Proving Temple's hypothesis for ¹A₁, ³B₂ and ³B₁ in two electrons on charges 1, 1, 1, 1 and 1/2 (trigonal bipyramid, R = 2 bohr)

Two electrons move in the continuum around fixed point charges: X(1) and X(2) are the poles of a trigonal bipyramid with every edge R, and X(3), X(4) and X(5) go round its equator, where R = 2. In atomic units Ĥ = h₁ + h₂ + 1/r₁₂, with h = −∇²/2 − 1/r_X(1) − 1/r_X(2) − 1/r_X(3) − 1/r_X(4) − (1/2)/r_X(5). Energies omit the Coulomb energy among the centres, 4·(1/2)/2 + 5·1/2 + 1/3.266 ≈ 3.806. The point group is C2v, with X(1) at (0, 1.63, 0.13), X(3) at (1.00, 0, −0.45) and X(5) at (0, 0, 1.28) and the others placed by symmetry. In each of the sectors ¹A₁ (totally symmetric), ³B₂ (transforming like y) and ³B₁ (transforming like x), the levels are E₀ ≤ E₁ ≤ …, with each multiplet counted once. How much repulsion must a bound on E₁ keep for Temple's inequality to bound E₀?

Bounds are rounded outwards (lower ones and ρ down, upper ones up). Gaps and widths come from the printed numbers, and the gaps are rounded up.

For a normalized ψ of K symmetrized correlated Gaussians, λ = ⟨Ĥ⟩ is an upper bound and r = (Ĥ − λ)ψ is the residual. If λ < ρ ≤ E₁, then (Ĥ − E₀)(Ĥ − ρ) ≥ 0, which gives Temple's E₀ ≥ λ − ‖r‖²/(ρ − λ). Even with half its kinetic energy, h is certified to stay above −3.1. So with T the electrons' kinetic energy and any s > 0, Ĥ + c ≥ (T + s)/2 for c = 6.2 + s/2. Dividing the product by Ĥ + c discounts the residual's short wavelengths, and gives the weighted bound E₀ ≥ λ − μ(ρ + c)/(ρ − λ) for a certified μ ≥ 2⟨r|(T + s)⁻¹|r⟩. Both norms are rounded up far enough to cover the rounding of λ.

The states of h below −0.48 are counted by the eigenvalues above 1 of its Birman–Schwinger kernel. Expanding that in 1425 Sturmians, with a bound on the rest, shows that eigenvalue number 30 is at most 0.961, so there are only 29: 12×a₁ + 7×b₂ + 7×b₁ + 3×a₂. Gaussian orbitals |i⟩ approximate those, and 3×a₁ + b₂ + a₂ + b₁ more, marked °, allow for correlation. Bounds on their residuals prove h ≥ Σ eᵢ|i⟩⟨i| − 0.48(1 − P), where P projects on all 35. These are the main ones used below, with their radius about the centre of charge, their mean inverse distance from each kind of centre (which shows where they sit) and their e:

orbital | √⟨r²⟩ | ⟨1/r_X(1)⟩ | ⟨1/r_X(3)⟩ | ⟨1/r_X(5)⟩ | e
1a₁ | 1.41 | 0.62 | 0.82 | 0.63 | −2.5226
1b₂ | 1.93 | 0.80 | 0.52 | 0.50 | −1.9053
1b₁ | 1.79 | 0.47 | 0.86 | 0.49 | −1.7943
2a₁ | 1.98 | 0.51 | 0.59 | 0.71 | −1.6169
3a₁ | 2.3 | 0.66 | 0.50 | 0.54 | −1.3696
4a₁ | 3.0 | 0.38 | 0.42 | 0.40 | −1.1318
2b₂ | 2.9 | 0.42 | 0.39 | 0.40 | −1.0219
2b₁ | 2.9 | 0.35 | 0.43 | 0.44 | −0.9957
3b₂ | 3.9 | 0.36 | 0.31 | 0.30 | −0.8903
3b₁ | 3.8 | 0.29 | 0.39 | 0.29 | −0.8748
6a₁ | 4.1 | 0.29 | 0.31 | 0.37 | −0.8240
4b₂ | 3.7 | 0.36 | 0.32 | 0.31 | −0.6923
6b₁ | 5.5 | 0.22 | 0.25 | 0.25 | −0.5778
8b₁° | 3.7 | 0.40 | 0.67 | 0.46 | −0.2521

Without repulsion a configuration has its bare energy, the sum of its e. A state with an electron outside P is only known to lie above −2.5226 − 0.48 = −3.0026, a ceiling on every bound from these orbitals. Bazley's projection restores part of the repulsion: by Cauchy–Schwarz, 1/r₁₂ is at least the operator that is (Q r₁₂ Q)⁻¹ on a set Q of configurations and 0 elsewhere, so that replacement lowers every level. A bound is set either by an eigenvalue of the matrix inside Q or by something left outside. Q starts from the lowest two configurations. Each later step adds the lowest one outside if that holds the bound down, and otherwise the one that gains most at that step. The first few give a certificate: with their bare energies D on a diagonal and a rounded matrix M ≥ Q r₁₂ Q, completing squares in D + M⁻¹ − x leaves as many negative ones as there are eigenvalues below x. That is done with the exact M⁻¹ and shown rounded, without terms under 0.0005, and rounding M and x can leave it a little below the table's row for the same configurations. The conclusions use each table's last row, and not these short certificates. Each table also shows how far below λ the two bounds on E₀ fall with that ρ, rounded up.

¹A₁ has 15·16/2 (a₁⊗a₁) + 8·9/2 (b₂⊗b₂) + 8·9/2 (b₁⊗b₁) + 4·5/2 (a₂⊗a₂) = 202 configurations. With K = 256 (120 s), λ = −4.41348236, ‖r‖² = 0.00817, s = 1, c = 6.7 and μ = 2.09×10⁻⁶.

added to Q | its bare energy | ρ set by | ρ | ρ − λ | Temple gap | weighted gap
nothing |  | 1a₁ 2a₁ | −4.140 | 0.27348236 | 0.0299 | 0.00001957
(1a₁)² | −2.5226 − 2.5226 = −5.0452 | 1a₁ 2a₁ | −4.140 | 0.27348236 | 0.0299 | 0.00001957
1a₁ 2a₁ | −2.5226 − 1.6169 = −4.1395 | 1a₁ 3a₁ | −3.893 | 0.52048236 | 0.0157 | 0.00001128
1a₁ 3a₁ | −2.5226 − 1.3696 = −3.8922 | (1b₂)² | −3.811 | 0.60248236 | 0.0136 | 0.00001003
(1b₂)² | −1.9053 − 1.9053 = −3.8106 | 1a₁ 4a₁ | −3.655 | 0.75848236 | 0.0108 | 0.00000840
1a₁ 4a₁ | −2.5226 − 1.1318 = −3.6544 | Q's matrix | −3.650 | 0.76348236 | 0.0108 | 0.00000835
1a₁ 6a₁ | −2.5226 − 0.8240 = −3.3466 | Q's matrix | −3.641 | 0.77248236 | 0.0106 | 0.00000828
all 202 |  | Q's matrix | −3.614 | 0.79948236 | 0.0103 | 0.00000807

Dropping the repulsion already gives ρ > λ. For the first three, with x = −3.648:

rows of M | rows of M⁻¹, to four decimals | diagonal of D + M⁻¹ − x
1.824  −0.125  −0.276 | 0.5599  0.0326  0.0623 | −0.8373
−0.125  2.044  0.053 | 0.0326  0.4914  −0.0069 | −0.0001
−0.276  0.053  2.453 | 0.0623  −0.0069  0.4148 | 0.1706

The quadratic form is about −0.837(v₁ − 0.039v₂ − 0.074v₃)² + 0.175(v₃ − 0.026v₂)² + 0.0011v₂². Outside Q nothing is below (1b₂)² at −3.8106, so E₁ ≥ −3.8106.

³B₂ has 15·8 (a₁⊗b₂) + 8·4 (b₁⊗a₂) = 152 configurations. With K = 256 (130 s), λ = −4.00006581, ‖r‖² = 0.00663, s = 1, c = 6.7 and μ = 1.77×10⁻⁶.

added to Q | its bare energy | ρ set by | ρ | ρ − λ | Temple gap | weighted gap
nothing |  | 1a₁ 2b₂ | −3.545 | 0.45506581 | 0.0146 | 0.00001228
1a₁ 1b₂ | −2.5226 − 1.9053 = −4.4279 | 1a₁ 2b₂ | −3.545 | 0.45506581 | 0.0146 | 0.00001228
1a₁ 2b₂ | −2.5226 − 1.0219 = −3.5445 | 1b₂ 2a₁ | −3.523 | 0.47706581 | 0.0139 | 0.00001179
1b₂ 2a₁ | −1.9053 − 1.6169 = −3.5222 | 1a₁ 3b₂ | −3.413 | 0.58706581 | 0.0113 | 0.00000992
1a₁ 3b₂ | −2.5226 − 0.8903 = −3.4129 | 1b₂ 3a₁ | −3.275 | 0.72506581 | 0.00915 | 0.00000837
1b₂ 3a₁ | −1.9053 − 1.3696 = −3.2749 | 1a₁ 4b₂ | −3.215 | 0.78506581 | 0.00845 | 0.00000786
1a₁ 4b₂ | −2.5226 − 0.6923 = −3.2149 | Q's matrix | −3.215 | 0.78506581 | 0.00845 | 0.00000786
all 152 |  | Q's matrix | −3.199 | 0.80106581 | 0.00828 | 0.00000774

Dropping the repulsion already gives ρ > λ. For the first three, with x = −3.217:

rows of M | rows of M⁻¹, to four decimals | diagonal of D + M⁻¹ − x
2.56  −0.02  −0.18 | 0.3925  0.0018  0.0262 | −0.8184
−0.02  3.03  0.09 | 0.0018  0.3304  −0.0109 | 0.0029
−0.18  0.09  2.69 | 0.0262  −0.0109  0.3739 | 0.0687

The quadratic form is about −0.818(v₁ − 0.002v₂ − 0.032v₃)² + 0.0695(v₃ − 0.156v₂)² + 0.0012v₂². Outside Q nothing is below 1a₁ 3b₂ at −3.4129, so E₁ ≥ −3.4129.

³B₁ has 15·8 (a₁⊗b₁) + 8·4 (b₂⊗a₂) = 152 configurations. With K = 256 (130 s), λ = −3.8616309, ‖r‖² = 0.0105, s = 1, c = 6.7 and μ = 2.54×10⁻⁶.

added to Q | its bare energy | ρ set by | ρ | ρ − λ | Temple gap | weighted gap
nothing |  | 1a₁ 2b₁ | −3.519 | 0.3426309 | 0.0307 | 0.0000236
1a₁ 1b₁ | −2.5226 − 1.7943 = −4.3169 | 1a₁ 2b₁ | −3.519 | 0.3426309 | 0.0307 | 0.0000236
1a₁ 2b₁ | −2.5226 − 0.9957 = −3.5183 | 1b₁ 2a₁ | −3.412 | 0.4496309 | 0.0234 | 0.0000186
1b₁ 2a₁ | −1.7943 − 1.6169 = −3.4112 | 1a₁ 3b₁ | −3.398 | 0.4636309 | 0.0227 | 0.0000181
1a₁ 3b₁ | −2.5226 − 0.8748 = −3.3974 | Q's matrix | −3.194 | 0.6676309 | 0.0158 | 0.0000134
1a₁ 6b₁ | −2.5226 − 0.5778 = −3.1004 | Q's matrix | −3.190 | 0.6716309 | 0.0157 | 0.0000133
1a₁ 8b₁° | −2.5226 − 0.2521 = −2.7747 | Q's matrix | −3.187 | 0.6746309 | 0.0156 | 0.0000133
all 152 |  | Q's matrix | −3.178 | 0.6836309 | 0.0154 | 0.0000131

Dropping the repulsion already gives ρ > λ. For the first three, with x = −3.195:

rows of M | rows of M⁻¹, to four decimals | diagonal of D + M⁻¹ − x
2.42  −0.14  0.04 | 0.4144  0.0186  −0.0059 | −0.7075
−0.14  3.09  −0.07 | 0.0186  0.3247  0.0086 | 0.0014
0.04  −0.07  2.57 | −0.0059  0.0086  0.3894 | 0.1732

The quadratic form is about −0.708(v₁ − 0.026v₂ + 0.008v₃)² + 0.173(v₃ + 0.048v₂)² + 0.0014v₂². Outside Q nothing is below 1a₁ 3b₁ at −3.3974, so E₁ ≥ −3.3974.

Below, E₀ is enclosed by λ and the smallest gap. Separate Ritz calculations bound E₁ from above. The width of E₀'s enclosure is given relative to the ionization energy (the ion's ground energy, from a separate trial function, less this level's upper bound: −2.522 + 4.413 = 1.891 for ¹A₁, −2.522 + 4.000 = 1.478 for ³B₂, −2.522 + 3.861 = 1.339 for ³B₁).

sector | leading configurations of E₀ → E₁ (uncertified) | E₀ | width | E₁ | E₁ − E₀
¹A₁ | (1a₁)² (95%) → 1a₁ 2a₁ (86%) | [−4.41349043, −4.41348236] | 0.00043% | [−3.614, −3.587] | [0.799, 0.827]
³B₂ | 1a₁ 1b₂ (98%) → 1a₁ 2b₂ (92%) | [−4.00007355, −4.00006581] | 0.00052% | [−3.199, −3.186] | [0.801, 0.815]
³B₁ | 1a₁ 1b₁ (98%) → 1a₁ 2b₁ (90%) | [−3.8616440, −3.8616309] | 0.00098% | [−3.178, −3.166] | [0.683, 0.696]

The second Ritz value of ψ's Gaussians, −3.572 in ¹A₁, −3.122 in ³B₂ and −3.130 in ³B₁, is above E₁ and would be a false ρ. The lowest triplet is ³B₂, as the same methods give ³B₁ ≥ −3.8616440, ³A₁ ≥ −3.7097 and ³A₂ ≥ −3.2735.